Delsarte–Yudin bounds for 44 particles on the sphere S³ with the dome-shaped repulsion max(0, 1 − (r/1.7)²)²

N = 44 classical particles lie on the unit sphere in ℝ⁴, and r is the chord between two. The energy E sums max(0, 1 − (r/1.7)²)² over all 946 pairs, and E₀ is its minimum. Particles may coincide.

Bounds are rounded outwards (lower ones down, upper ones up). Gaps and the slack on the trial come from the printed bounds.

Write max(0, 1 − (r/1.7)²)² as f(t), with t = x·y = 1 − r²/2. The zonal polynomials of S³ are P₁ = t, P₂ = (4t² − 1)/3, P₃ = 2t³ − t, P₄ = (16t⁴ − 12t² + 1)/5, P₅ = (16t⁵ − 16t³ + 3t)/3, … By the addition theorem, each structure factor S_k = 1 + (1/22) Σ_pairs P_k(t) is a sum of squares. For h = Σ c_k P_k,
E = 968 c₀ − 22 h(1) + Σ_pairs (f − h) + 22 Σ_(k≥1) c_k S_k,
so E₀ ≥ 968 c₀ − 22 h(1) if h ≤ f and c₁, c₂, … ≥ 0. Numerically f = 0.207 + 0.452 P₁ + 0.318 P₂ + 0.0429 P₃ − 0.0298 P₄ + 0.0105 P₅ + 0.00405 P₆ + … The negative P₄ term rules out h = f.

Linear programs find h, and interval arithmetic proves h ≤ f. The dual optimum (uncertified) gives a particle w partners at each contact point t, and its first negative S_k shows the least degree worth trying next.
degree | t (w) with w ≥ 0.01 | f(t) | lower bound | next S_k ≤ −0.002 (k ≤ 20) | seconds
1 | −0.023 (43) | 0.085 | 80.5 | S₂ = −13 | 0.04
2 | −1 (8.4), 0.214 (34.6) | 0, 0.208 | 158.40 | S₃ = −14 | 0.03
3 | −1 (5.5), 0 (33), 1 (4.5) | 0, 0.095, 1 | 167.852 | – | 0.03

The best of 300 descents puts the particles on 8 sites, to within r = 0.02: 4 sites holding 6 and 4 sites holding 5. Pairs of sites lie at t = −0.997 (×4), −0.040 (×6), −0.001 (×12), 0.046 (×6). Its S_k start 0.0078, 7.9×10⁻⁵, 0.26, 17, 0.17, 6.1. Its verified energy gives 167.852 ≤ E₀ ≤ 168.251. Random positions average 195.44, so the correlation energy (the amount that the upper bound saves) is 27.19. Relative to the correlation energy, the gap is 323% at degree 1, 36% at 2 and 1.5% at 3.

A short certificate is exactly
h = 0.19609 + 0.4631 P₁ + 0.3039 P₂ + 0.0369 P₃,
with h ≤ f proved on 12 subintervals. It has h(1) = 0.99999 against f(1) = 1, so E₀ ≥ 167.815. Its slack on the trial is 0.436. From unrounded values, the S_k supply 67.7% of that, including S₁ (18.2%) and S₃ (49.4%). The table shares out the rest, assigning the trial's pairs to the nearest local minimum of f − h.
t | P₁, P₂, P₃ | f | h | pairs | share of slack
−1 | −1, 1, −1 | 0 | −0.00001 | 120 | 12.7%
−0.0003 | −0.0003, −0.333, 0.0003 | 0.09471 | 0.09466 | 726 | 19.4%
1 | 1, 1, 1 | 1.00000 | 0.99999 | 100 | 0.2%

The same h gives E₀ ≥ 0.098045N² − 0.499995N for every N.
N | lower | trial's sites × occupancy | upper
42 | 151.951 | 2×6 + 6×5 | 152.397
43 | 159.785 | 3×6 + 5×5 | 160.279
44 | 167.815 | 4×6 + 4×5 | 168.251
45 | 176.041 | 5×6 + 3×5 | 176.524
46 | 184.463 | 6×6 + 2×5 | 184.897

Must particles come close? If all pairs have r ≥ r₀, h ≤ f is only needed there, and degree 20 gives E ≥ 167.881 for r₀ = 0.05, E ≥ 167.969 for r₀ = 0.1 and E ≥ 168.559 for r₀ = 0.2. The last exceeds the upper bound, so every ground state has a pair with r < 0.2.